Is Seidl's plan optimal for three particles with a Lorentzian repulsion?

On a continuous line, the unit cells from x = 0 to 10 have constant densities ρ = A 0.15, B 0.15, C 0.3, D 0.5, E 0.5, F 0.35, G 0.15, H 0.15, J 0.3, K 0.45. Pairs at distance d repel with w = 25/(d² + 25). V is the least mean repulsion of any plan, a joint distribution of the 3 positions with density ρ.

Bounds on V are rounded outwards (lower ones down, upper ones up), and percentages come from the printed numbers. Numbers after “at least” are rounded down, and those after “within” up.

With ∫xρ = 15.9 and ∫x²ρ = 106.400, the mean d² of a pair is at most (106.400 − 252.81/3) = 22.13, which would need a fixed centre of mass. As w is falling and convex in d², V ≥ 1.591.

The running totals of ρ are 0.15, 0.3, 0.6, 1.1, 1.6, 1.95, 2.1, 2.25, 2.55, 3. Seidl's plan puts particles where they reach t, t + 1 and t + 2, for t uniform in (0, 1), moving linearly through
t | positions | repulsion, at the unrounded positions
0 | 0, 3.8, 6.33 | 1.814
0.1 | 0.67, 4, 7 | 1.812
0.15 | 1, 4.1, 7.33 | 1.811
0.25 | 1.67, 4.3, 8 | 1.813
0.3 | 2, 4.4, 8.17 | 1.847
0.55 | 2.83, 4.9, 9 | 1.849
0.6 | 3, 5, 9.11 | 1.860
0.95 | 3.7, 6, 9.89 | 1.843
1 | 3.8, 6.33, 10 | 1.840
Integrating over t gives V ≤ 1.8393907. The plan would be optimal if w were convex in d, but w is concave below d ≈ 2.89. The tangent at d = 5 stays under w down to 0, and using it on that stretch makes w convex and gives V ≥ 1.7729476. The two differ because neighbours come within 2.00.

A plan on cell centres becomes a continuous one, with the same distances, when all particles slide together across their cells. This one gives V ≤ 1.8360:
probability | cells | d | repulsion, rounded
0.1 | AEH | 4, 7, 3 | 0.6098 + 0.3378 + 0.7353 = 1.6829
0.05 | AFG | 5, 6, 1 | 0.5000 + 0.4098 + 0.9615 = 1.8713
0.05 | BEH | 3, 6, 3 | 0.7353 + 0.4098 + 0.7353 = 1.8804
0.05 | BEJ | 3, 7, 4 | 0.7353 + 0.3378 + 0.6098 = 1.6829
0.05 | BGG | 5, 5, 0 | 0.5000 + 0.5000 + 1.0000 = 2.0000
0.15 | CFJ | 3, 6, 3 | 0.7353 + 0.4098 + 0.7353 = 1.8804
0.15 | CFK | 3, 7, 4 | 0.7353 + 0.3378 + 0.6098 = 1.6829
0.1 | DDJ | 0, 5, 5 | 1.0000 + 0.5000 + 0.5000 = 2.0000
0.3 | DEK | 1, 6, 5 | 0.9615 + 0.4098 + 0.5000 = 1.8713

For a lower bound, take any plan and round each coordinate up or down at random, independently and without bias, to a mesh of spacing h. That adds a variance of h²/6 on average, so if w″ ≤ κ the repulsion rises by at most κh²/6 for each pair, or κh²/2 in all. Here w″ peaks at d² = 25, and κ = 0.02 suffices. Whatever the plan, each cell's weight goes equally to its ends, giving node occupations m. So for any potential u on the nodes, the rounded plan costs at least the mesh bound, Σmu + min(repulsion − Σu), minimized over all their configurations. For h = 1, with an optimal u rounded:
x = 0, 1, 2, 3, 4, 5, 6, 7, 8, 9, 10: m = 0.075, 0.15, 0.225, 0.4, 0.5, 0.425, 0.25, 0.15, 0.225, 0.375, 0.225; u = 0.0067, 0.1952, 0.3928, 0.5915, 0.7202, 0.7304, 0.7134, 0.5781, 0.3793, 0.1818, 0
Rounded down, Σmu is 1.44386 and the minimum is 0.3778, with particles at 4, 4 and 9.

Finer meshes, with upper bounds from sliding plans across cells of side h (the best of which stands for V in gap/V), give
h | nodes | mesh bound | κh²/2, rounded up | V ≥ | V ≤ | gap/V | time
1 | 11 | 1.8216 | 0.0100 | 1.8116 | 1.8360 | 1.3% | 0.02 s
1/2 | 21 | 1.8249 | 0.0025 | 1.8224 | 1.8293 | 0.38% | 0.02 s
1/4 | 41 | 1.82617 | 0.00063 | 1.82554 | 1.82724 | 0.093% | 0.03 s
1/8 | 81 | 1.82646 | 0.00016 | 1.82630 | 1.82676 | 0.025% | 0.1 s
1/16 | 161 | 1.826568 | 0.000040 | 1.826528 | 1.826631 | 0.0056% | 0.6 s
1/32 | 321 | 1.8265870 | 0.0000098 | 1.8265772 | 1.8266045 | 0.0015% | 4 s

In the finest mesh plan, particles can coincide, and the centre of mass has variance 0.44, against 0.82 in Seidl's. A particle's mean distance to its nearest neighbour, by its cell, is (uncertified)
cell | A | B | C | D | E | F | G | H | J | K
Seidl's plan | 3.45 | 2.75 | 2.20 | 2.30 | 2.45 | 2.15 | 2.65 | 3.35 | 3.90 | 3.99
mesh plan | 4.04 | 3.94 | 2.79 | 0.90 | 2.03 | 2.56 | 0.77 | 2.90 | 3.94 | 4.50

The best of these bounds are 1.8265772 ≤ V ≤ 1.8266045, so Seidl's plan is too high by at least 0.69%. Changing the range in w = s/(d² + s), and taking the better of the mesh h = 1/16 and the bounds from Seidl's plan:
s | V ≥ | V ≤ | Seidl's plan | which is
2.25 | 0.4807 | 0.4808 | 0.4808 | optimal, as the tangent at d = 1.5 leaves w unchanged at all its distances
9 | 1.1877516 | 1.1879374 | 1.1880346 | too high by at least 0.0081%
64 | 2.3239 | 2.3241 | 2.3557 | too high by at least 1.3%
225 | 2.7484 | 2.7485 | 2.7676 | too high by at least 0.69%